At which order in the interaction does each density-matrix bound fail? The phosphaethynolate ion (PCO⁻), (8e, 8o)

The model geometry is linear, with these bond lengths in Å: C–O 1.20; C–P 1.62. H is the Coulomb Hamiltonian of 8 electrons in the 8 active orbitals of a ¹A₁ CASSCF/def2-SVP solution, with 11 inner orbitals (7 a₁, 2 b₁, 2 b₂) kept full. The orbitals listed are the canonical Hartree–Fock orbitals of this H. This finite model is defined by its integrals in double precision, and its lower bounds say nothing about the continuum.

Orbitals (C2v labels; main atomic weights):
1 (a₁): σ(C–O); O 2p 59%, C 2s 26%
2 (a₁): σ(C–P); P 3p 37%, C 2p 34%
3 (b₁), 4 (b₂): mixed π; O 2p 82%, C 2p 11%
5 (b₁), 6 (b₂): π*(C–O, C–P); C 2p 45%, P 3p 17%, non-valence 24%
7 (a₁): σ*(C–P); P 3p 44%, C 2s 30%, non-valence 10%
8 (a₁): σ*(C–O); C 2p 37%, O 2p 20%, O 2s 15%, non-valence 12%

The determinant Φ with occupations |22220000⟩ lies at −453.2626 hartree. E is H's lowest singlet eigenvalue, in millihartree (mEh) from there, and −E will be called the correlation energy. Now let F be Φ's Fock operator and H(λ) = F + λ(H − F), with integrals again in double precision. E(λ) is its lowest singlet eigenvalue minus ⟨Φ|H(λ)|Φ⟩. How do the lower bounds on E(λ)/λ² depend on λ?

Energy bounds are rounded outwards (lower ones down, upper ones up). The gaps and percentages that follow come from the printed numbers.

⟨H⟩ is linear in the one- and two-electron density matrices (the moments), so its minimum under conditions that every state obeys is a lower bound, here certified in interval arithmetic. The minimizing moments are called the optimum. With annihilators a, occupations n = a†a and their total N, ⟨B†B⟩ ≥ 0 for any linear combination B of monomials aa (D), a†a† (Q) or a†a (G). For aaa (T1) or a†aa (T2), the three-electron terms cancel in ⟨B†B + BB†⟩ ≥ 0. The moments are spin-invariant, and obey the sum rules ⟨X(N − 8)⟩ = ⟨XS_z⟩ = 0 for X = 1 or a†a.

The orbital energies are −774, −457, −313, −313, 767, 767, 891, 1278 mEh. As λ → 0, E/λ² tends to the MP2 energy. In it, moving electrons i,j → a,b gives −c(x² + y² − xy)/Δ, with the repulsion integrals x = (i,a|j,b) and y = (i,b|j,a), the rise Δ in orbital energies, and c = 1, 2 or 4 orderings of the indices. The largest terms are:
3,4 → 5,6: (3,5|4,6) = −133 and (3,6|4,5) = −15, so −4×(133² + 15² − 133×15)/2160 = −29.5
1,4 → 6,8: (1,6|4,8) = −20 and (1,8|4,6) = −116, so −4×(20² + 116² − 20×116)/3132 = −14.7
1,3 → 5,8: (1,5|3,8) = 20 and (1,8|3,5) = 116, so −4×(20² + 116² − 20×116)/3132 = −14.7
4,4 → 6,6: (4,6|4,6) = 163, so −163²/2160 = −12.3
3,3 → 5,5: (3,5|3,5) = 163, so −163²/2160 = −12.3
1,1 → 8,8: (1,8|1,8) = 150, so −150²/4104 = −5.5
2,4 → 6,8: (2,6|4,8) = 3 and (2,8|4,6) = 56, so −4×(3² + 56² − 3×56)/2815 = −4.2
From unrounded integrals, all terms add up to −117.46 (uncertified).

Bounds on E/λ², from above by the numerically exact full-CI state Ψ, with each gap as a share of that correlation energy. Pauli caps each spin orbital at one electron, and – was not solved.
λ | weight of Φ | upper | D+Pauli | DQ | DG | DQG | DQG+T1 | DQG+T1+T2
1/32 | 0.99996 | −117.363 | −32897 (27930%) | −637 (443%) | −124.37 (6.0%) | −119.83 (2.1%) | −118.022 (0.56%) | –
1/16 | 0.99982 | −117.275 | −17899 (15162%) | −636 (442%) | −124.35 (6.0%) | −119.79 (2.1%) | −117.945 (0.57%) | –
1/8 | 0.9993 | −117.1245 | −10372 (8756%) | −632 (440%) | −124.36 (6.2%) | −119.74 (2.2%) | −117.830 (0.60%) | −117.1264 (0.0016%)
1/4 | 0.9972 | −116.9286 | −6538 (5491%) | −629 (438%) | −124.54 (6.5%) | −119.82 (2.5%) | −117.760 (0.71%) | −116.9396 (0.0094%)
1/2 | 0.9887 | −116.9730 | −4432 (3689%) | −657 (462%) | −125.60 (7.4%) | −120.67 (3.2%) | −118.247 (1.1%) | −117.0419 (0.059%)
1 | 0.952 | −119.110 | −3129 (2527%) | −739 (520%) | −130.80 (9.8%) | −125.37 (5.3%) | −122.00 (2.4%) | −119.540 (0.36%)
2 | 0.659 | −141.94 | −2489 (1654%) | −1336 (841%) | −165.4 (17%) | −159.00 (12%) | −151.21 (6.5%) | −145.90 (2.8%)
−1/2 | 0.9880 | −120.2286 | −6659 (5439%) | −682 (467%) | −127.23 (5.8%) | −123.60 (2.8%) | −121.637 (1.2%) | −120.3034 (0.062%)
−1 | 0.946 | −125.760 | −4241 (3272%) | −760 (504%) | −135.46 (7.7%) | −132.35 (5.2%) | −130.25 (3.6%) | −126.352 (0.47%)
seconds at λ = 1 | – | – | 0.04 | 0.06 | 0.09 | 0.1 | 0.3 | 1.7

If a gap in E goes as λᵖ, then doubling λ multiplies the gap in E/λ² by 2ᵖ⁻².
conditions | λ | p
D+Pauli | 1/32 to 1/16 | 2 + log₂(17781.725/32779.637) = 1.1
DQ | 1/32 to 1/16 | 2 + log₂(518.725/519.637) = 2.0
DG | 1/32 to 1/16 | 2 + log₂(7.075/7.007) = 2.0
DQG | 1/32 to 1/16 | 2 + log₂(2.515/2.467) = 2.0
DQG+T1 | 1/32 to 1/16 | 2 + log₂(0.670/0.659) = 2.0
DQG+T1+T2 | 1/8 to 1/4 | 2 + log₂(0.0110/0.0019) = 4.5
To judge by these couplings: D+Pauli fails already at first order; DQ, DG, DQG and DQG+T1 get the second-order (MP2) term wrong; DQG+T1+T2 has an error that falls much faster than λ².

An eigenvalue is the least value of a condition's mean square over B with coefficients of norm 1. These are uncertified, like the moments below (– if above −10⁻⁵).
λ | 1/8 | 1/4 | 1/2 | 1 | 2 | −1/2 | −1
G at the DQ optimum | −0.030 | −0.11 | −0.39 | −1.1 | −2.6 | −0.39 | −1.2
T1 at the DQG optimum | −0.00004 | −0.00017 | −0.00078 | −0.0039 | −0.037 | −0.00044 | −0.0017
T2 at the DQG optimum | −0.00005 | −0.00023 | −0.0010 | −0.0054 | −0.042 | −0.00077 | −0.0040

At λ = 1/4, the DQ optimum violates G, for example on orbitals 2 [σ(C–P)] and 7 [σ*(C–P)]. Take B₁ = a†₇↓a₂↓ and B₂ = a†₂↑a₇↑.
rounded mean of | Ψ | DQ
B₁†B₁ = n₂↓(1−n₇↓) = n₂↓ − n₂↓n₇↓ | 1.000 | 0.993
B₂†B₂ = (1−n₂↑)n₇↑ = n₇↑ − n₂↑n₇↑ | 0.000 | −0.001
B₁†B₂ = a†₂↓a₇↓a†₂↑a₇↑ = a†₂↑a†₂↓a₇↓a₇↑ | −0.011 | −0.066
The last column's −0.001 for B₂ is already impossible, and the cross term makes it worse. For B = B₁ + 9B₂, ⟨B†B⟩ = 0.993 − 81×0.001 − 18×0.066 = −0.276, against 0.802 in Ψ.

At λ = 1/4, the DQG optimum violates T1, for example on orbitals 3 [mixed π] and 5 [π*(C–O, C–P)]. For B = a₅↑a₃↓a₃↑ (braces are anticommutators), {B†, B} = n₃↑n₃↓n₅↑ + (1−n₃↑)(1−n₃↓)(1−n₅↑) = 1 − n₃↑ − n₃↓ − n₅↑ + n₃↑n₃↓ + n₃↑n₅↑ + n₃↓n₅↑ has the mean 0.00002 in Ψ, but −0.00003 in that optimum.

At λ = 1/4, the DQG optimum violates T2, for example on orbitals 1 [σ(C–O)], 2 [σ(C–P)] and 8 [σ*(C–O)]. Take B₁ = a†₈↓a₈↑a₂↑ and B₂ = a†₂↓a₂↑a₁↑.
rounded mean of | Ψ | DQG
{B₁†, B₁} = n₂↑n₈↑(1−n₈↓) + (1−n₂↑)(1−n₈↑)n₈↓ = n₈↓ + n₂↑n₈↑ − n₂↑n₈↓ − n₈↑n₈↓ | 0.000314 | 0.000256
{B₂†, B₂} = n₁↑n₂↑(1−n₂↓) + (1−n₁↑)(1−n₂↑)n₂↓ | 0.000113 | 0.000085
{B₁†, B₂} = −[n₂↑ + (1−n₂↑)]a†₂↓a†₈↑a₈↓a₁↑ = −a†₂↓a†₈↑a₈↓a₁↑ | −0.000175 | −0.000192
In the last column the cross term's size exceeds the Cauchy–Schwarz limit √(0.000256×0.000085) = 0.000148. For B = B₁ + 2B₂, ⟨B†B + BB†⟩ = 0.000256 + 4×0.000085 − 4×0.000192 = −0.000172, against 0.000066 in Ψ.

At λ = 2, the DQ optimum violates G, for example on orbitals 1 [σ(C–O)], 2 [σ(C–P)] and 7 [σ*(C–P)]. Take B₁ = a†₁↑a₇↓ and B₂ = a†₁↑a₂↓.
rounded mean of | Ψ | DQ
B₁†B₁ = (1−n₁↑)n₇↓ = n₇↓ − n₁↑n₇↓ | 0.013 | 0.088
B₂†B₂ = (1−n₁↑)n₂↓ = n₂↓ − n₁↑n₂↓ | 0.062 | 0.004
B₁†B₂ = (1 − n₁↑)a†₇↓a₂↓ | −0.001 | 0.432
In the last column the cross term's size exceeds the Cauchy–Schwarz limit √(0.088×0.004) = 0.019. For B = B₁ − B₂, ⟨B†B⟩ = 0.088 + 0.004 − 2×0.432 = −0.772, against 0.077 in Ψ.

At λ = −1, the DG optimum violates Q, for example on orbitals 3, 4 [mixed π] and 5, 6 [π*(C–O, C–P)]. Take B₁ = a†₅↑a†₅↓, B₂ = a†₆↑a†₆↓, B₃ = a†₄↑a†₄↓ and B₄ = a†₃↑a†₃↓.
rounded mean of | Ψ | DG
B₁†B₁ = (1−n₅↑)(1−n₅↓) = 1 − n₅↑ − n₅↓ + n₅↑n₅↓ | 0.9654 | 0.9635
B₂†B₂ = (1−n₆↑)(1−n₆↓) = 1 − n₆↑ − n₆↓ + n₆↑n₆↓ | 0.9654 | 0.9635
B₃†B₃ = (1−n₄↑)(1−n₄↓) = 1 − n₄↑ − n₄↓ + n₄↑n₄↓ | 0.0067 | 0.0076
B₄†B₄ = (1−n₃↑)(1−n₃↓) = 1 − n₃↑ − n₃↓ + n₃↑n₃↓ | 0.0067 | 0.0076
B₁†B₂ = a₅↓a₅↑a†₆↑a†₆↓ = a†₆↑a†₆↓a₅↓a₅↑ | 0.0008 | 0.0030
B₁†B₃ = a₅↓a₅↑a†₄↑a†₄↓ = a†₄↑a†₄↓a₅↓a₅↑ | 0.0046 | 0.0103
B₁†B₄ = a₅↓a₅↑a†₃↑a†₃↓ = a†₃↑a†₃↓a₅↓a₅↑ | 0.0775 | 0.0873
B₂†B₃ = a₆↓a₆↑a†₄↑a†₄↓ = a†₄↑a†₄↓a₆↓a₆↑ | 0.0775 | 0.0873
B₂†B₄ = a₆↓a₆↑a†₃↑a†₃↓ = a†₃↑a†₃↓a₆↓a₆↑ | 0.0046 | 0.0103
B₃†B₄ = a₄↓a₄↑a†₃↑a†₃↓ = a†₃↑a†₃↓a₄↓a₄↑ | 0.0008 | 0.0000
For B = B₁ + B₂ − 8B₃ − 8B₄, the last column gives ⟨B†B⟩ = 0.9635 + 0.9635 + 64×0.0076 + 64×0.0076 + 2×0.0030 − 16×0.0103 − 16×0.0873 − 16×0.0873 − 16×0.0103 + 128×0.0000 = −0.2174, against 0.2652 in Ψ.

The DQ gap is 53 times the DG gap with repulsion (λ = 1), and 65 times it with attraction (λ = −1).